Sharing the kinetic energy among the terms of the potential −2/√r + 2√r + r³

In the continuum in three dimensions, H = −∇² + V(r) (ħ = 1, mass ½), with V(r) = −2/√r + 2√r + r³. Bound the lowest level E for ℓ = 0, ℓ = 4 and ℓ = 6 by splitting H into three one-term problems. Errors, in brackets, are relative to the kinetic energy.

Bounds are rounded outwards (lower ones down, upper ones up), and the scaled levels ε are rounded down. Errors come from the printed numbers.

Give each term a share x of T = −∇². The lowest level of a sum is at least the sum of the lowest levels, which by scaling are 2^(4/3) ε/x^(1/3) for −2/√r, 2^(4/5) x^(1/5) ε for 2√r and x^(3/5) ε for r³. Each ε is the level for coefficients of unit size. It depends on λ, where the centrifugal term is (λ² − ¼)/r². Validated node counts bound ε from below. The best shares make ⟨T⟩ equal in the pieces' own ground states. Next, λ²/r² can have its own shares y, so that a piece's kinetic part is proportional to x(−d²/dr² − 1/(4r²)) + yλ²/r², and its own λ is λ√(y/x). The best y make the pieces agree on ⟨1/r²⟩ too. Moments are uncertified, as is a piece's slack, which is its energy in the true state minus its lowest level. Errors are measured from the middle of the true level's interval.

For ℓ = 0, λ = 0.5, and the true level has 3.04276 < E < 3.04277, ⟨T⟩ ≈ 2.57 and ⟨1/r²⟩ ≈ 3.62. With ε = −0.438042, 1.83339 and 3.45056, equal shares give −1.592 + 2.562 + 1.785, or E ≥ 2.75 (11%), and ⟨T⟩ ≈ 1.59, 1.54 and 3.21. Shares 0.234, 0.176 and 0.59 give −1.7912 + 2.2552 + 2.5142, or E ≥ 2.978 (2.5%), with ⟨T⟩ ≈ 2.55, 2.56 and 2.56, and ⟨1/r²⟩ ≈ 4.52, 3.90 and 3.22. With both kinds of share:
term | x | y | own λ | ε | level | ⟨1/r²⟩ | share of slack
−2/√r | 0.17 | 0.343 | 0.71022 | −0.390826 | −1.7778 | 3.67 | 58%
2√r | 0.16 | 0.2 | 0.55902 | 1.86589 | 2.2518 | 3.67 | 14%
r³ | 0.67 | 0.457 | 0.41294 | 3.22467 | 2.5359 | 3.67 | 28%
This sums to E ≥ 3.009 (1.3%), so y removes 48% of the error. The radial function exp(−½(r/b)²) has ⟨H⟩ ≈ 1.5/b² − 2.04553/√b + 2.0741√b + 2.25676b³. At b = 0.766 that is 2.55643 − 2.33718 + 1.81528 + 1.01431, so E ≤ 3.0489 (0.24%). The radial function exp(−½(r/b)^1.9) has ⟨H⟩ ≈ 1.37139/b² − 2.00872/√b + 2.1165√b + 2.60838b³. At b = 0.731 that is 2.56641 − 2.34942 + 1.80958 + 1.01888, so E ≤ 3.0455 (0.11%).

For ℓ = 4, λ = 4.5, and the true level has 16.62406 < E < 16.62407, ⟨T⟩ ≈ 9.75 and ⟨1/r²⟩ ≈ 0.389. With ε = −0.159171, 3.21233 and 15.5358, equal shares give −0.578 + 4.490 + 8.036, or E ≥ 11.94 (48%), and ⟨T⟩ ≈ 0.578, 2.69 and 14.5. Shares 0.0401, 0.0668 and 0.8931 give −1.1718 + 3.2554 + 14.5169, or E ≥ 16.600 (0.25%), with ⟨T⟩ ≈ 9.74, 9.75 and 9.75, and ⟨1/r²⟩ ≈ 0.423, 0.409 and 0.386. With both kinds of share:
term | x | y | own λ | ε | level | ⟨1/r²⟩
−2/√r | 0.015 | 0.0456 | 7.8460 | −0.113802 | −1.16277 | 0.389
2√r | 0.04 | 0.0733 | 6.0916 | 3.56837 | 3.26367 | 0.389
r³ | 0.945 | 0.8811 | 4.3452 | 15.0226 | 14.52126 | 0.389
This sums to E ≥ 16.6221 (0.020%), so y removes 92% of the error. The radial function r⁴ exp(−½(r/b)^2.2) has ⟨H⟩ ≈ 7.07032/b² − 1.42855/√b + 2.832244√b + 9.40817b³. At b = 0.851 that is 9.76292 − 1.54857 + 2.61274 + 5.79821, so E ≤ 16.6253 (0.013%).

For ℓ = 6, λ = 6.5, and the true level has 23.786058 < E < 23.786059, ⟨T⟩ ≈ 13.9 and ⟨1/r²⟩ ≈ 0.281. With ε = −0.127737, 3.65155 and 22.4001, equal shares give −0.46 + 5.10 + 11.59, or E ≥ 16.2 (55%), and ⟨T⟩ ≈ 0.464, 3.06 and 20.9. Shares 0.0261, 0.0504 and 0.9235 give −1.0851 + 3.4977 + 21.3556, or E ≥ 23.768 (0.13%), with ⟨T⟩ ≈ 13.9, 13.9 and 13.9, and ⟨1/r²⟩ ≈ 0.300, 0.293 and 0.280. With both kinds of share:
term | x | y | own λ | ε | level | ⟨1/r²⟩
−2/√r | 0.0092 | 0.0287 | 11.480 | −0.089675 | −1.07841 | 0.281
2√r | 0.029 | 0.0541 | 8.8780 | 4.08785 | 3.50589 | 0.282
r³ | 0.9618 | 0.9172 | 6.3475 | 21.8625 | 21.35751 | 0.281
This sums to E ≥ 23.7849 (0.0083%), so y removes 94% of the error. The radial function r⁶ exp(−½(r/b)^2.2) has ⟨H⟩ ≈ 9.892602/b² − 1.32059/√b + 3.053768√b + 14.189722b³. At b = 0.844 that is 13.887550 − 1.437463 + 2.805481 + 8.531025, so E ≤ 23.78660 (0.0039%).